The Neumann gap of a polyomino of 23 squares

· · · · · A · · · ·
· · · · · B C · · ·
· · · · · · D · · ·
· · · · · E F · · ·
· · · G · H I J K L
M N O P Q R · S · ·
· · · · · T · · · ·
· · · · U V · · · ·
· · · · · W · · · ·

With ∂ψ/∂n = 0 on the boundary of these 23 unit squares, the continuum −∇² has λ₁ = 0. Bound λ₂. Refine the bounds with high-order elements.

Bounds are rounded outwards (lower ones down, upper ones up). Widths come from the printed bounds.

Let m be the mean of ψ on a square. Over adjacent pairs, Σ(m − m′)² ≤ ∫|∇ψ|², and the variance within the squares is at most ∫|∇ψ|²/π². Adding the variances between and within them gives 1/λ₂ ≤ 1/a + 1/π², where a is the gap of the squares' graph Laplacian.

Dropping FI leaves a tree. Join every pair of squares by its path. By Cauchy–Schwarz, 23/a is at most the largest total length of the paths through one link.

link | smaller side | sizes | each side's summed distances to it | total length
HR | GMNOPQRTUVW | 11, 12 | 27, 34 | 11×12 + 12×27 + 11×34 = 830
EH | ABCDEF | 6, 17 | 15, 51 | 6×17 + 17×15 + 6×51 = 663
QR | GMNOPQ | 6, 17 | 12, 55 | 6×17 + 17×12 + 6×55 = 636
EF | ABCDF | 5, 18 | 10, 68 | 5×18 + 18×10 + 5×68 = 610
PQ | GMNOP | 5, 18 | 7, 72 | 5×18 + 18×7 + 5×72 = 576
DF | ABCD | 4, 19 | 6, 86 | 4×19 + 19×6 + 4×86 = 534
HI | IJKLS | 5, 18 | 8, 59 | 5×18 + 18×8 + 5×59 = 529
IJ | JKLS | 4, 19 | 4, 77 | 4×19 + 19×4 + 4×77 = 460
CD | ABC | 3, 20 | 3, 105 | 3×20 + 20×3 + 3×105 = 435
RT | TUVW | 4, 19 | 5, 64 | 4×19 + 19×5 + 4×64 = 427
OP | MNO | 3, 20 | 3, 91 | 3×20 + 20×3 + 3×91 = 393
TV | UVW | 3, 20 | 2, 83 | 3×20 + 20×2 + 3×83 = 349
BC | AB | 2, 21 | 1, 125 | 2×21 + 21×1 + 2×125 = 313
NO | MN | 2, 21 | 1, 111 | 2×21 + 21×1 + 2×111 = 285
JK | KL | 2, 21 | 1, 97 | 2×21 + 21×1 + 2×97 = 257
AB | A | 1, 22 | 0, 146 | 22 + 146 = 168
MN | M | 1, 22 | 0, 132 | 22 + 132 = 154
KL | L | 1, 22 | 0, 118 | 22 + 118 = 140
UV | U | 1, 22 | 0, 104 | 22 + 104 = 126
VW | W | 1, 22 | 0, 104 | 22 + 104 = 126
JS | S | 1, 22 | 0, 99 | 22 + 99 = 121
GP | G | 1, 22 | 0, 96 | 22 + 96 = 118

So a ≥ 23/830 and λ₂ ≥ 0.0276. The full Laplacian has the diagonal (1, 2, 2, 2, 2, 3, 1, 3, 3, 3, 2, 1, 1, 2, 2, 3, 2, 3, 1, 2, 1, 3, 1). With 0.0558 taken off it, the pivots are 0.944, 0.885, 0.814, 0.716, 1.94, 1.03, 0.944, 2.17, 0.945, 1.89, 1.41, 0.237, 0.944, 0.885, 0.814, 0.657, 0.423, −1.09, 0.477, 1.21, 0.944, 1.06, 0.0024. Only R's is negative, so a > 0.0558 and λ₂ ≥ 0.0554. From above, try a bilinear ψ with these corner values:

  ·   ·   ·   ·   · −17 −17   ·   ·   ·   ·
  ·   ·   ·   ·   · −17 −16 −15   ·   ·   ·
  ·   ·   ·   ·   · −17 −15 −14   ·   ·   ·
  ·   ·   ·   ·   ·  −7  −9 −11   ·   ·   ·
  ·   ·   ·  14  14  −5  −6  −8 −11 −12 −12
 23  22  20  15  12   3  −2  −9 −10 −12 −12
 23  22  20  16  10   6   5 −10 −10   ·   ·
  ·   ·   ·   ·   8   7   7   ·   ·   ·   ·
  ·   ·   ·   ·   8   8   8   ·   ·   ·   ·
  ·   ·   ·   ·   ·   8   8   ·   ·   ·   ·

Summed from A to W, ∫|∇ψ|² = (4 + 16 + 12 + 132 + 52 + 78 + 24 + 286 + 160 + 28 + 16 + 0 + 6 + 24 + 124 + 132 + 280 + 220 + 4 + 16 + 4 + 6 + 0)/6 = 812/3, ∫ψ² = (10102 + 9514 + 8106 + 5466 + 1666 + 2640 + 6816 + 364 + 1480 + 3262 + 4564 + 5184 + 18228 + 15888 + 11404 + 6384 + 2296 + 430 + 3424 + 1414 + 2164 + 2028 + 2304)/36 = 31282/9 and ∫ψ = 7/4. Without its mean, ψ gives λ₂ ≤ 0.0779. On triangles of diameter h, Crouzeix–Raviart elements with Liu's correction, and conforming linear ones, give these lower and upper bounds:

h | edges | lower | upper | width/upper | time
1 | 161 | 0.0618 | 0.0787 | 21% | 10 ms
1/2 | 598 | 0.0661 | 0.0732 | 9.7% | 20 ms
1/4 | 2300 | 0.0681 | 0.0710 | 4.1% | 40 ms
1/8 | 9016 | 0.0689 | 0.0701 | 1.7% | 0.3 s (also bounding λ₃ to λ₆)

The finest mesh also proves λ₃ ≥ ρ = 0.123. For a normalized trial state u of energy Λ < ρ and a field σ with div σ = −Λu and σ·n = 0 on the walls, let η² = ∫|σ − ∇u|². Lehmann–Goerisch gives 1/λ₂ ≤ 1/Λ + ρη²/(Λ²(ρ − Λ)).

degree | triangles | η² | lower | upper Λ | width/upper | time
2 | 92 | 0.0023 | 0.0660 | 0.07113 | 7.2% | 20 ms
3 | 404, graded | 2.8×10⁻⁵ | 0.069451 | 0.069516 | 0.094% | 70 ms
4 | 716, graded | 7.7×10⁻⁷ | 0.0694946 | 0.0694964 | 0.0026% | 0.3 s